Casimir inequalities for the spin-(½, 1) Heisenberg sawtooth chain

Each cell n ∈ ℤ has spins aₙ and bₙ of lengths ½ and 1 (ħ = 1), and

H = Σₙ [aₙ·bₙ + bₙ·aₙ₊₁ − 2 aₙ·aₙ₊₁].

Bound the ground-state energy per cell, e, in exact rationals by adding angular momenta.

Bounds and percentage ranges are rounded outwards (lower ends down, upper ends up), but a fraction's decimal after ≈ is rounded to the nearest. The gap and percentages come from the printed bounds.

Averaged over n, let x = ⟨aₙ·bₙ + bₙ·aₙ₊₁⟩/2 and y = ⟨aₙ·aₙ₊₁⟩, so that e = 2x − 2y. A block here is two groups of spins, with one coupling inside each and one between them. The pairs in a group of total length A add up to [A(A + 1) − Σs(s + 1)]/2, and groups of lengths A ≥ B have a scalar product in [−B(A + 1), AB]. A block's lowest level, averaged over its images under the lattice's symmetries, is a linear inequality on the means, and a linear program combines these.

Single bonds give x ≥ −1 and y ≤ 1/4, so e ≥ −2 − 1/2 = −5/2 = −2.5.

Blocks of three spins:
- a₂·(b₁ + b₂) ≥ −½×(2 + 1), so x ≥ −3/4 (the last optimum had −1).
Then e = 2x − 2y ≥ −3/2 − 1/2 = −2. An optimal point is x = −3/4, y = 1/4. Such blocks of four, five or six gain nothing in x and y alone.

All two-group blocks of up to six among seven consecutive spins (ordered a₁, b₁, a₂, …), with 9 unknowns, stay at −2.

From above, take products of blocks in which two groups at full length are coupled to their least total spin. The projection theorem gives the moments, and a bond between blocks has their product. Periods of 1, 2, 3 and 4 cells were searched.
- Single spins, repeated every cell: point a₁ up and b₁ down. Then x = −1/2 and y = 1/4, so e ≤ −3/2 = −1.5.
- Pairs: nothing lower was found.
- Up to five spins, repeated every three cells: couple b₁ + b₂ + b₃ (spin 3) with a₂ + a₃ (spin 1) to total spin 2, pointing down, so that, for example, ⟨b₁·a₂⟩ = −2/3, ⟨bᶻ₁⟩ = −8/9 and ⟨aᶻ₂⟩ = 1/3; point a₁ up. Then x = (−2×4/9 − 4×2/3)/6 = −16/27 and y = (2×1/6 + 1/4)/3 = 7/36, so e ≤ −85/54 ≈ −1.5741.

Numerically, locally translation-invariant density matrices on 9 spins certify e ≥ −1.8700 (2 s for the best cluster tried), and a matrix-product state of bond dimension 32 certifies e ≤ −1.8612 (0.4 s). The gap between the rational bounds −2 and −85/54 is 0.426, about 23% of |e| ≈ 1.8612. By the numerical bounds, the rational lower bound's own error is 30 to 33% of that gap.

The matrix-product state has x = −0.7133 and y = 0.2173 (uncertified). Its excess over −2 is the sum of each inequality's slack times its multiplier:

inequality | slack | multiplier | product
x ≥ −3/4 | 0.0367 | 2 | 0.0734
y ≤ 1/4 | 0.0327 | 2 | 0.0654

These products, from the rounded means, add up to 0.1388.